The scattering parameter of the tail 1/r⁸ + 4/r¹² outside a hard core in four dimensions, ℓ = 0, bounded by its Born series

In the continuum in four dimensions, H = −∇² + g v(r) (ħ = 1, mass ½), with v(r) = 1/r⁸ + 4/r¹² outside a hard core at r = 1, where the wavefunction vanishes. At zero energy and ℓ = 0 the radial function R approaches 1 − a/r². How tightly do N Born terms confine a at g = 40 and g = −17, and what changes with ℓ = 1?

Bounds are rounded outwards (lower ones down, upper ones up), as is the limit on the eigenvalues x, but coefficients in formulas go to the nearest. Percentages, except shares of μ, come from the printed numbers.

Expand r²R = Σ(−g)ⁿfₙ from the free solution f₀ = r² − 1. Later orders are bounded and solve −fₙ₊₁″ + fₙ₊₁′/r = v fₙ with fₙ₊₁(1) = 0. Then a = 1 + m₀g − m₁g² + m₂g³ − …, with mₙ = fₙ₊₁(∞).

v f₀ = 1/r⁶ − 1/r⁸ + 4/r¹⁰ − 4/r¹²
f₁ = 3/80 − 1/(24r⁴) + 1/(48r⁶) − 1/(20r⁸) + 1/(30r¹⁰)
m₀ = 3/80 = 0.0375
v f₁ = 3/(80r⁸) + 13/(120r¹²) + 1/(48r¹⁴) − 13/(60r¹⁶) + 7/(60r¹⁸) − 1/(5r²⁰) + 2/(15r²²)
f₂ = 13217/13305600 − 1/(1280r⁶) − 13/(14400r¹⁰) − 1/(8064r¹²) + 13/(13440r¹⁴) − 7/(17280r¹⁶) + 1/(1800r¹⁸) − 1/(3300r²⁰)
m₁ = 13217/13305600 ≈ 0.0009933411
m₂ ≈ 0.00003294200, m₃ ≈ 1.127436×10⁻⁶, m₄ ≈ 3.882323×10⁻⁸, m₅ ≈ 1.338630×10⁻⁹

These are moments of a positive measure μ on the eigenvalues x of the Birman–Schwinger kernel K = √v (−∇²)⁻¹ √v, and a − 1 = ∫ g dμ/(1 + gx). Here Tr K = 13/240 ≈ 0.054167 and Tr K² = 3379/2661120 ≈ 0.0012698, which exceeds each x², so 0 < x < 1/28. For g > −28, Jensen's inequality for dμ shows that 1 + (3g/80)/(1 + 13217g/498960) is below a for repulsion and above it for attraction. For x dμ it gives a ≤ 1 + 3g/80 − 0.000993341g²/(1 + 0.0331628g). For (1 − 28x)dμ, whose mean is (m₁ − 28m₂)/(m₀ − 28m₁) ≈ 0.00732622, it gives a ≥ 1 + 0.0121863g/(1 + 0.00732622g) + 0.0253137g/(1 + g/28). With m₀m₂ − m₁² ≈ 2.4860×10⁻⁷, m₀m₃ − m₁m₂ ≈ 9.5562×10⁻⁹ and m₁m₃ − m₂² ≈ 3.4753×10⁻¹¹, the two-point Gauss rule sharpens the first formula to 1 + (3g/80 + 0.000448169g²)/(1 + 0.0384403g + 0.000139794g²). Decimals are shown rounded, while these formulas, the Born sums and the bounds use unrounded ones. The tables use such rules for N moments, fixing nodes at the ends of the range as needed (Radau, Lobatto), and gaps are relative to a − 1 as found by direct integration.

At g = 40 the series diverges, its radius being below m₀/m₁ ≈ 37.75:
N | Born sum | lower | upper | gap
1 | 2.500 | 1.617 | 2.500 | 110%
2 | 0.9107 | 1.728 | 1.846 | 15%
3 | 3.019 | 1.793 | 1.817 | 3.0%
4 | 0.1327 | 1.8029 | 1.8080 | 0.63%
5 | 4.108 | 1.80343 | 1.804019 | 0.073%
6 | −1.375 | 1.8039352 | 1.803982 | 0.0058%
Direct integration (uncertified) gives 1.8039391, so the upper bound has 80% of the slack at N = 4.

At g = −17 the sector has no bound state, since 17 < 28:
N | Born sum | lower | upper | gap
1 | 0.3625 | −0.63 | 0.37 | 76%
2 | 0.07542 | −0.369 | −0.15 | 17%
3 | −0.08642 | −0.333 | −0.295 | 2.9%
4 | −0.1806 | −0.3210 | −0.31289 | 0.62%
5 | −0.2357 | −0.3149 | −0.313784 | 0.085%
6 | −0.2680 | −0.313874 | −0.31382099 | 0.0040%
Direct integration (uncertified) gives −0.31382191, so the four-term sum misses by 10% and the Gauss rule by 0.071%.

With ℓ = 1, R approaches r − a/r³, r³R = Σ(−g)ⁿfₙ, f₀ = r⁴ − 1 and −fₙ₊₁″ + 3fₙ₊₁′/r = v fₙ with fₙ₊₁(1) = 0:
v f₀ = 1/r⁴ + 3/r⁸ − 4/r¹²
f₁ = 11/105 − 1/(12r²) − 1/(20r⁶) + 1/(35r¹⁰)
m₀ = 11/105 ≈ 0.1047619
v f₁ = 11/(105r⁸) − 1/(12r¹⁰) + 44/(105r¹²) − 23/(60r¹⁴) − 6/(35r¹⁸) + 4/(35r²²)
f₂ = 4451/2822400 − 11/(6300r⁶) + 1/(1152r⁸) − 11/(3675r¹⁰) + 23/(11520r¹²) + 3/(5600r¹⁶) − 1/(4200r²⁰)
m₁ = 4451/2822400 ≈ 0.001577027
m₂ ≈ 0.00003978655, m₃ ≈ 1.064520×10⁻⁶
Now Tr K = 19/420 ≈ 0.045238 and Tr K² = 377/470400 ≈ 0.00080145, so 0 < x < 1/35. For g > −35, 1 + 0.0569907g/(1 + 0.00372226g) + 0.0477712g/(1 + g/35) ≤ a ≤ 1 + 11g/105 − (4451g²/2822400)/(1 + 0.0252288g). At g = 40 that is 3.875 ≤ a ≤ 3.935, around the integrated 3.9037, a gap of 2.1% instead of 3.0%. The Gauss rule 1 + (11g/105 + 0.00146261g²)/(1 + 0.0290147g + 0.0000569906g²) gives a ≥ 3.9002. Numerically, the largest x is 1/36.80 instead of 1/28.99, and its share of μ 50% instead of 73%.